Degenerate orbitals and ferromagnetism on a graph of ten sites and 17 bonds

N electrons have the one-particle Hamiltonian T for each spin, and a repulsion U > 0 on every site. Find the lowest eigenvalue E₀ and all ground states for
  (a) T = (c₁†c₂ + 2c₁†c₃ + c₁†c₄ + 2c₂†c₃ + c₂†c₅ + 2c₃†c₆ + 4c₄†c₅ + 4c₄†c₇ + 2c₄†c₈ + 4c₅†c₇ + 2c₅†c₈ + c₆†c₉ + c₆†c₁₀ + 2c₇†c₈ + c₇†c₉ + c₈†c₁₀ + c₉†c₁₀ + h.c.) + 6c₃†c₃ + 3c₄†c₄ + 3c₅†c₅ + 3c₇†c₇; N = 2
  (b) T = (c₁†c₂ + c₁†c₃ + c₁†c₄ + c₂†c₃ + c₂†c₅ + c₃†c₆ + 2c₄†c₅ + 4c₄†c₇ + 2c₄†c₈ + 2c₅†c₇ + c₅†c₈ + c₆†c₉ + 2c₆†c₁₀ + 2c₇†c₈ + c₇†c₉ + c₈†c₁₀ + 2c₉†c₁₀ + h.c.) + 3c₄†c₄ + 3c₇†c₇ + 3c₁₀†c₁₀; N = 2
  (c) T = (2c₁†c₂ + 2c₁†c₃ + c₁†c₄ + c₂†c₃ + c₂†c₅ + 2c₃†c₆ + c₄†c₅ + 2c₄†c₇ + c₄†c₈ + 2c₅†c₇ + c₅†c₈ + c₆†c₉ + c₆†c₁₀ + 2c₇†c₈ + c₇†c₉ + c₈†c₁₀ + c₉†c₁₀ + h.c.) + 3c₁†c₁ + 3c₆†c₆ + 3c₇†c₇; N = 2
  (d) T = (−c₁†c₂ + c₁†c₃ − c₁†c₄ − c₂†c₃ + c₂†c₅ + c₃†c₆ + c₄†c₅ + c₄†c₇ + c₄†c₈ + c₅†c₇ + c₅†c₈ − c₆†c₉ − c₆†c₁₀ + c₇†c₈ + c₇†c₉ + c₈†c₁₀ + c₉†c₁₀ + h.c.); N = 3

(a) With b = c₁ + c₂ + 2c₃, c₁ + c₄, c₂ + c₅, 2c₃ + c₆, 2c₄ + 2c₅ + 2c₇ + c₈, c₆ + c₉ + c₁₀, c₇ + c₉, c₈ + c₁₀, Σ b†b has T's hoppings and the diagonal (2, 2, 8, 5, 5, 2, 5, 2, 2, 2). So T = Σ b†b − 2Σ c†c, and as the squares and the repulsion are nonnegative, E₀ ≥ −2N = −4. Equality requires that no site is doubly occupied, and that all electrons are in orbitals that every b annihilates. These are spanned by
  φ₁ = (1, −1, 0, −1, 1, 0, 0, 0, 0, 0)
  φ₂ = (−2, 0, 1, 2, 0, −2, −2, 0, 2, 0)
Filling each with spin up reaches the bound. Sites 5 and 9 belong to one orbital each, so in a ground state each orbital has just one electron. Where two orbitals overlap, avoiding double occupancy then makes their spins symmetric (Mielke and Tasaki). Some of the overlaps link φ₁ and φ₂ at site 1, so the ground states are one multiplet of spin 1, at E₀ = −4.

(b) With b = c₁ + c₂ + c₃, c₁ + c₄, c₂ + c₅, c₃ + c₆, 2c₄ + c₅ + 2c₇ + c₈, c₆ + c₉ + 2c₁₀, c₇ + c₉, c₈ + c₁₀, Σ b†b has T's hoppings and the diagonal (2, 2, 2, 5, 2, 2, 5, 2, 2, 5). So T = Σ b†b − 2Σ c†c, and E₀ ≥ −2N = −4. The null orbitals are
  φ₁ = (−1, 0, 1, 1, 0, −1, −1, 0, 1, 0)
  φ₂ = (1, −3, 2, −1, 3, −2, 0, −1, 0, 1)
Sites 9 and 10 belong to one orbital each. Some of the overlaps link φ₁ and φ₂ at site 1, so the ground states are one multiplet of spin 1, at E₀ = −4.

(c) With b = 2c₁ + c₂ + c₃, c₁ + c₄, c₂ + c₅, c₃ + 2c₆, c₄ + c₅ + 2c₇ + c₈, c₆ + c₉ + c₁₀, c₇ + c₉, c₈ + c₁₀, Σ b†b has T's hoppings and the diagonal (5, 2, 2, 2, 2, 5, 5, 2, 2, 2). So T = Σ b†b − 2Σ c†c, and E₀ ≥ −2N = −4. The null orbitals are
  φ₁ = (0, −2, 2, 0, 2, −1, −1, 0, 1, 0)
  φ₂ = (−1, 0, 2, 1, 0, −1, 0, −1, 0, 1)
Sites 9 and 10 belong to one orbital each. Some of the overlaps link φ₁ and φ₂ at site 3, so the ground states are one multiplet of spin 1, at E₀ = −4.

(d) With b = c₁ − c₂ + c₃, c₁ − c₄, c₂ + c₅, c₃ + c₆, c₄ + c₅ + c₇ + c₈, c₆ − c₉ − c₁₀, c₇ + c₉, c₈ + c₁₀, Σ b†b has T's hoppings and the diagonal (2, 2, 2, 2, 2, 2, 2, 2, 2, 2). So T = Σ b†b − 2Σ c†c, and E₀ ≥ −2N = −6. The null orbitals are
  φ₁ = (−1, −1, 0, −1, 1, 0, 0, 0, 0, 0)
  φ₂ = (1, 0, −1, 1, 0, 1, −1, 0, 1, 0)
  φ₃ = (1, 0, −1, 1, 0, 1, 0, −1, 0, 1)
Sites 5, 9 and 10 belong to one orbital each. Some of the overlaps link φ₁ and φ₂ at site 1; φ₁ and φ₃ at site 1, so the ground states are one multiplet of spin 3/2, at E₀ = −6.